Frustrating spins 1 on an edge-capped tetrahedron

All 5 sites have spin s = 1. H = Σ J Sᵢ·Sⱼ over 8 bonds:
J = 1 on 1–3, 1–5, 2–3, 2–5, 3–4
J = x on 1–2, 1–4, 2–4
As x rises from 0, bound the first point x* at which the ground state's total spin changes.

Bounds are rounded outwards (lower ones down, upper ones up), and the intercepts and slopes of the states' lines are rounded up. Percentages come from the printed bounds.

Write H = A + xB. For x ≤ 0, Lieb–Mattis applies to the sublattices {1,2,4} and {3,5}, of spins 3×1 = 3 and 2×1 = 2, so S = 1. Let E be the lowest energy with S = 1, and F that of the other 5 sectors. Certified diagonalization (<0.1 s) gives, at x = 0:
S | multiplets | energy ≥ | slope ⟨B⟩ ≤
0 | 6 | −5.733 | −0.133
1 | 15 | −6.871 | 2.781
2 | 15 | −5.379 | 2.744
3 | 10 | −2.940 | 2.818
4 | 4 | 0.518 | 2.906
The one sector left out has energy ≥ 4.999.

Split B into solvable pieces, with S(…) summing spins:
  0.5 S(1,2,4)² ≥ 0
Subtract the squares' s(s+1) terms, 1.5×2 = 3. So B ≥ −3. By Weyl, F ≥ −5.733 − 3x while E's state at x = 0 gives E ≤ −6.87 + 2.781x, so x* ≥ 1.137/5.781 ≥ 0.196.

E and F are concave, so they lie above their chords and below their states' lines ⟨A⟩ + x⟨B⟩. The spin holds while one of E's lines is under F's chords, and has changed once one of F's lines is under E's chords. A coarse scan first finds the spin changed at x = 0.5, so start there.
x = 0.5: E ≥ −5.652 with line −6.407 + 1.513x, and F ≥ −5.823 (S = 0) with line −5.7 − 0.244x.
  −6.407 + 1.513x minus F's chord is −0.674 at 0 and 0.1725 at 0.5, so x* ≥ 0.5×0.674/0.8465 ≥ 0.398.
  −5.7 − 0.244x minus E's chord is 1.171 at 0 and −0.17 at 0.5, so x* ≤ 0.5×1.171/1.341 ≤ 0.437.
x = 0.42: E ≥ −5.798 with line −6.667 + 2.072x, and F ≥ −5.805 (S = 0) with line −5.712 − 0.219x.
  −6.667 + 2.072x minus F's chord is −0.934 at 0 and 0.00824 at 0.42, so x* ≥ 0.42×0.934/0.94224 ≥ 0.4163.
  −5.712 − 0.219x minus E's chord is 1.159 at 0 and −0.00598 at 0.42, so x* ≤ 0.42×1.159/1.16498 ≤ 0.4179.
x = 0.417: E ≥ −5.8037 with line −6.6736 + 2.0864x, and F ≥ −5.8037 (S = 0) with line −5.7123 − 0.2189x.
  −6.6736 + 2.0864x minus F's chord is −0.9406 at 0 and 0.0001288 at 0.417, so x* ≥ 0.417×0.9406/0.9407288 ≥ 0.4169.
  −5.7123 − 0.2189x minus E's chord is 0.0001187 at 0.417 and −0.006238 at 0.42, so x* ≤ 0.417 + 0.003×0.0001187/0.0063567 ≤ 0.4171.

So 0.4169 ≤ x* ≤ 0.4171. The width is 0.048% of the lower end, and Weyl's bound reached 47% of that end. To first order in x, S = 0 would cross at (−5.733 + 6.871)/(2.781 + 0.133) ≈ 0.391. Classical spins start to cant near 0.333. Further diagonalization finds a ground state with S = 0 at x = 0.418 and 0.5; S = 0 or 1 (tied to rounding) at x = 1; S = 1 at x = 1.5, 2 and 3; S = 0 at x = 5 and 10.